Anticommutation bounds for Ising bonds with mixed axes on a polyhedron of 4 triangles, 2 quadrilaterals and 4 pentagons

With Pauli matrices X, Y, Z on 12 sites, H is the sum of
XᵢXⱼ on i–j = 2–3, 2–5, 3–4, 4–5, 7–8, 7–12, 8–10, 10–12
ZᵢZⱼ on i–j = 1–2, 1–7, 1–8, 3–9, 4–11, 5–6, 6–7, 6–12, 8–9, 9–10, 10–11, 11–12
Bound its lowest eigenvalue E₀.

Bounds, including those on the stars' eigenvalues, are rounded outwards (lower ones down, upper ones up). Percentages come from the printed bounds.

The 20 terms alone give E₀ ≥ −20×1 = −20. If strings P anticommute in pairs, (Σ cP)² = Σ c². Split H into such groups, and add up their minima:
  X₂X₃ + Z₃Z₉ ≥ −√2
  X₂X₅ + Z₁Z₂ ≥ −√2
  X₃X₄ + Z₄Z₁₁ ≥ −√2
  X₄X₅ + Z₅Z₆ ≥ −√2
  X₇X₈ + Z₈Z₉ ≥ −√2
  X₇X₁₂ + Z₁Z₇ ≥ −√2
  X₈X₁₀ + Z₁Z₈ ≥ −√2
  X₁₀X₁₂ + Z₁₁Z₁₂ ≥ −√2
  the 4 terms left, one by one, ≥ −4
So E₀ ≥ −8×√2 − 4×1 ≥ −15.314.

Halving some terms between two groups does better:
  X₂X₃ + Z₃Z₉ ≥ −√2
  X₂X₅ + Z₁Z₂ ≥ −√2
  X₃X₄ + Z₄Z₁₁ ≥ −√2
  X₄X₅ + Z₅Z₆ ≥ −√2
  0.5X₇X₈ + Z₁Z₇ ≥ −√1.25
  0.5X₇X₈ + Z₈Z₉ ≥ −√1.25
  0.5X₇X₁₂ + Z₆Z₇ ≥ −√1.25
  0.5X₇X₁₂ + Z₆Z₁₂ ≥ −√1.25
  0.5X₈X₁₀ + Z₁Z₈ ≥ −√1.25
  0.5X₈X₁₀ + Z₉Z₁₀ ≥ −√1.25
  0.5X₁₀X₁₂ + Z₁₀Z₁₁ ≥ −√1.25
  0.5X₁₀X₁₂ + Z₁₁Z₁₂ ≥ −√1.25
So E₀ ≥ −4×√2 − 8×√1.25 ≥ −14.602.

Or split H into stars, each with half of each of one site's bonds. Their lowest eigenvalues are at least −1.5 for {1,6,9,11}, −1.119 for {2,3,4,5} and −1.415 for {7,8,10,12}, so E₀ ≥ −16.136.

From above, take a stabilizer state with Z₁Z₂ = Z₁Z₇ = Z₁Z₈ = Z₃Z₉ = Z₄Z₁₁ = Z₅Z₆ = Z₆Z₇ = Z₆Z₁₂ = Z₈Z₉ = Z₉Z₁₀ = Z₁₀Z₁₁ = −1. Then Z₁₁Z₁₂ = Z₁Z₇·Z₁Z₈·Z₆Z₇·Z₆Z₁₂·Z₈Z₉·Z₉Z₁₀·Z₁₀Z₁₁ = −1. The other 8 terms average 0, as each anticommutes with one of these (X₂X₃ with Z₁Z₂, X₂X₅ with Z₁Z₂, X₃X₄ with Z₃Z₉, X₄X₅ with Z₄Z₁₁, X₇X₈ with Z₁Z₇, X₇X₁₂ with Z₁Z₇, X₈X₁₀ with Z₁Z₈, X₁₀X₁₂ with Z₆Z₁₂). So E₀ ≤ −12×1 = −12.

A Lanczos vector on 4096 states certifies E₀ ≤ −13.76936. Relative to that upper bound, the groups are 6.0% off, the stars 17% and the stabilizer state 13%. A moment bound minimizes ⟨H⟩ requiring only ⟨O†O⟩ ≥ 0, for O in the span of 1 and:
  the 36 single Paulis (21 moments after symmetry): no gain over −20
  the 20 terms, knowing only which anticommute (Lovász): E₀ ≥ −14.602, 6.0% off
  the terms, with their true products (32 moments): E₀ ≥ −14.602, 6.0% off
  + all strings on a site or bond (128 moments, 0.1 s): E₀ ≥ −13.868, 0.72% off
  + products of touching terms (212 moments, 0.2 s): E₀ ≥ −13.76937, <0.001% off
  + products of any two terms (613 moments, 2 s): E₀ ≥ −13.76937, <0.001% off

Uncertified means of each type of term:
term | Lovász | last relaxation | a ground state
XX | −0.577 | −0.472 | −0.472
ZZ | −0.832 | −0.832 | −0.832